Rotating before bounding: an Ising model with transverse fields on some sites on a pentagon

Each site has a spin ½ with Pauli matrices X, Y, Z, and a string is a product of these. Enclose the lowest eigenvalue E₀ of
  (a) H = −Z₁Z₂ − Z₁Z₅ − Z₂Z₃ − Z₃Z₄ − Z₄Z₅ − X₃ − X₄ − 4X₅
  (b) H = −Z₁Z₂ − Z₁Z₅ − 2Z₂Z₃ − 3Z₃Z₄ − 2Z₄Z₅ − X₁ − 3X₂
  (c) H = −4Z₁Z₂ − 4Z₁Z₅ − 4Z₂Z₃ − 4Z₃Z₄ − 4Z₄Z₅ − 3X₁ − 4X₄ − X₅

Bounds, including intermediate ones, are rounded outwards (lower ones down, upper ones up). Percentages come from the rounded numbers as printed.

(a) A sum Σ aP of mutually anticommuting strings squares to Σ a², so it is at least −√(Σ a²). Splitting the terms into such groups,
  −X₃ − Z₂Z₃ ≥ −√(1 + 1) = −√2
  −X₄ − Z₃Z₄ ≥ −√(1 + 1) = −√2
  −4X₅ − Z₁Z₅ ≥ −√(16 + 1) = −√17
  −Z₁Z₂ − Z₄Z₅ ≥ −2 (term by term)
and E₀ ≥ −2 − 2√2 − √17 ≥ −8.9516.

A unitary U = exp(iθG/2) keeps the spectrum but changes this bound, so G and θ can be chosen to improve it. A string P that anticommutes with G becomes U†PU = cP + i·sPG, where c = cos θ and s = sin θ. G = Z₄Y₅ with c = 0.96, s = 0.28 sends
  −Z₁Z₅ → −0.96Z₁Z₅ − 0.28Z₁Z₄X₅, −Z₄Z₅ → −0.96Z₄Z₅ − 0.28X₅, −X₄ → −0.96X₄ − 0.28Y₄Y₅, −4X₅ → −3.84X₅ + 1.12Z₄Z₅
and gives H′ = −Z₁Z₂ − 0.96Z₁Z₅ − 0.28Z₁Z₄X₅ − Z₂Z₃ − Z₃Z₄ + 0.16Z₄Z₅ − 4.12X₅ − X₃ − 0.96X₄ − 0.28Y₄Y₅.

Grouping again,
  −Z₁Z₂ ≥ −1
  −X₃ − Z₂Z₃ ≥ −1.415
  −0.96X₄ − Z₃Z₄ ≥ −1.387
  −4.12X₅ − 0.96Z₁Z₅ − 0.28Y₄Y₅ ≥ −4.24
  −0.28Z₁Z₄X₅ + 0.16Z₄Z₅ ≥ −0.323
so E₀ ≥ −8.365.

For an upper bound, use the original H and take these blocks side by side (unnormalized, with Z = 1 on ↑):
  |↓↓⟩ on sites 1 and 2, with ⟨Z₁⟩ = ⟨Z₂⟩ = −1, ⟨Z₁Z₂⟩ = 1
  |↑⟩ + 4|↓⟩ on site 3, with ⟨X₃⟩ = 8/17, ⟨Z₃⟩ = −15/17
  |↑↑⟩ + |↑↓⟩ + 2|↓↑⟩ + 3|↓↓⟩ on sites 4 and 5, with ⟨X₄⟩ = 2/3, ⟨Z₄⟩ = −11/15, ⟨X₅⟩ = 14/15, ⟨Z₅⟩ = −1/3, ⟨Z₄Z₅⟩ = 1/3
A term's mean is the product of its parts' means in the blocks. This gives ⟨H⟩ = −1 − (−1)·(−1/3) − (−1)·(−15/17) − (−15/17)·(−11/15) − 1/3 − 8/17 − 2/3 − 4·(14/15) = −121/15 ≤ −8.0666.

Hence −8.365 ≤ E₀ ≤ −8.0666, a gap of 3.7% of the trial energy's depth below the spectrum's mean (at 0). Numerically (uncertified) E₀ ≈ −8.1052, so the lower bound has 87% of the slack.

(b) Grouping the terms,
  −X₁ − Z₁Z₂ ≥ −√(1 + 1) = −√2
  −3X₂ − 2Z₂Z₃ ≥ −√(9 + 4) = −√13
  −3Z₃Z₄ − Z₁Z₅ − 2Z₄Z₅ ≥ −6 (term by term)
and E₀ ≥ −6 − √2 − √13 ≥ −11.0198.

G = Z₁Y₂ with c = 0.96, s = 0.28 sends
  −Z₁Z₂ → −0.96Z₁Z₂ − 0.28X₂, −2Z₂Z₃ → −1.92Z₂Z₃ − 0.56Z₁X₂Z₃, −X₁ → −0.96X₁ − 0.28Y₁Y₂, −3X₂ → −2.88X₂ + 0.84Z₁Z₂
and gives H′ = −0.12Z₁Z₂ − 3.16X₂ − Z₁Z₅ − 1.92Z₂Z₃ − 0.56Z₁X₂Z₃ − 3Z₃Z₄ − 2Z₄Z₅ − 0.96X₁ − 0.28Y₁Y₂.

Grouping again,
  −0.96X₁ − Z₁Z₅ ≥ −1.387
  −3.16X₂ − 0.28Y₁Y₂ − 1.92Z₂Z₃ ≥ −3.709
  −0.12Z₁Z₂ − 0.56Z₁X₂Z₃ ≥ −0.573
  −3Z₃Z₄ ≥ −3
  −2Z₄Z₅ ≥ −2
so E₀ ≥ −10.669.

For an upper bound, use the original H and take these blocks side by side:
  |↑↑⟩ + 2|↑↓⟩ + 3|↓↑⟩ + 7|↓↓⟩ on sites 1 and 2, with ⟨X₁⟩ = 34/63, ⟨Z₁⟩ = −53/63, ⟨X₂⟩ = 46/63, ⟨Z₂⟩ = −43/63, ⟨Z₁Z₂⟩ = 37/63
  |↓↓↓⟩ on sites 3, 4 and 5, with ⟨Z₃⟩ = ⟨Z₅⟩ = −1, ⟨Z₃Z₄⟩ = ⟨Z₄Z₅⟩ = 1
This gives ⟨H⟩ = −37/63 − (−53/63)·(−1) − 2·(−43/63)·(−1) − 3 − 2 − 34/63 − 3·(46/63) = −221/21 ≤ −10.5238.

Hence −10.669 ≤ E₀ ≤ −10.5238, a gap of 1.4% of the trial energy's depth below the spectrum's mean (at 0). Numerically E₀ ≈ −10.5296, so the lower bound has 96% of the slack.

(c) Grouping the terms,
  −3X₁ − 4Z₁Z₂ ≥ −√(9 + 16) = −5
  −4X₄ − 4Z₃Z₄ ≥ −√(16 + 16) = −4√2
  −X₅ − 4Z₁Z₅ ≥ −√(1 + 16) = −√17
  −4Z₂Z₃ − 4Z₄Z₅ ≥ −8 (term by term)
and E₀ ≥ −13 − 4√2 − √17 ≥ −22.7800.

G = Z₃Y₄ with c = 0.6, s = −0.8 sends
  −4Z₃Z₄ → −2.4Z₃Z₄ + 3.2X₄, −4Z₄Z₅ → −2.4Z₄Z₅ + 3.2Z₃X₄Z₅, −4X₄ → −2.4X₄ − 3.2Z₃Z₄
and gives H′ = −4Z₁Z₂ − 4Z₁Z₅ − 4Z₂Z₃ − 5.6Z₃Z₄ + 0.8X₄ − 2.4Z₄Z₅ + 3.2Z₃X₄Z₅ − 3X₁ − X₅.
G = Y₁Z₅ with c = 0.6, s = −0.8 sends
  −4Z₁Z₂ → −2.4Z₁Z₂ + 3.2X₁Z₂Z₅, −4Z₁Z₅ → −2.4Z₁Z₅ + 3.2X₁, −3X₁ → −1.8X₁ − 2.4Z₁Z₅, −X₅ → −0.6X₅ + 0.8Y₁Y₅
and gives H″ = −2.4Z₁Z₂ + 3.2X₁Z₂Z₅ − 4.8Z₁Z₅ + 1.4X₁ − 4Z₂Z₃ − 5.6Z₃Z₄ + 0.8X₄ − 2.4Z₄Z₅ + 3.2Z₃X₄Z₅ − 0.6X₅ + 0.8Y₁Y₅.

Grouping again,
  1.4X₁ − 2.4Z₁Z₂ + 0.8Y₁Y₅ ≥ −2.892
  −4Z₂Z₃ ≥ −4
  0.8X₄ − 2.4Z₄Z₅ ≥ −2.53
  −5.6Z₃Z₄ + 3.2Z₃X₄Z₅ ≥ −6.45
  −0.6X₅ − 4.8Z₁Z₅ + 3.2X₁Z₂Z₅ ≥ −5.8
so E₀ ≥ −21.672.

For an upper bound, use the original H and take these blocks side by side:
  |↑↓⟩ + 5|↓↓⟩ on sites 1 and 5, with ⟨X₁⟩ = 5/13, ⟨Z₁⟩ = −12/13, ⟨X₅⟩ = 0, ⟨Z₅⟩ = −1, ⟨Z₁Z₅⟩ = 12/13
  |↓↓↑⟩ + 4|↓↓↓⟩ on sites 2, 3 and 4, with ⟨Z₂⟩ = −1, ⟨X₄⟩ = 8/17, ⟨Z₄⟩ = −15/17, ⟨Z₂Z₃⟩ = 1, ⟨Z₃Z₄⟩ = 15/17
This gives ⟨H⟩ = −4·(−12/13)·(−1) − 4·(12/13) − 4 − 4·(15/17) − 4·(−15/17)·(−1) − 3·(5/13) − 4·(8/17) = −4747/221 ≤ −21.4796.

Hence −21.672 ≤ E₀ ≤ −21.4796, a gap of 0.90% of the trial energy's depth below the spectrum's mean (at 0). Numerically E₀ ≈ −21.5625, so the lower bound has 57% of the slack.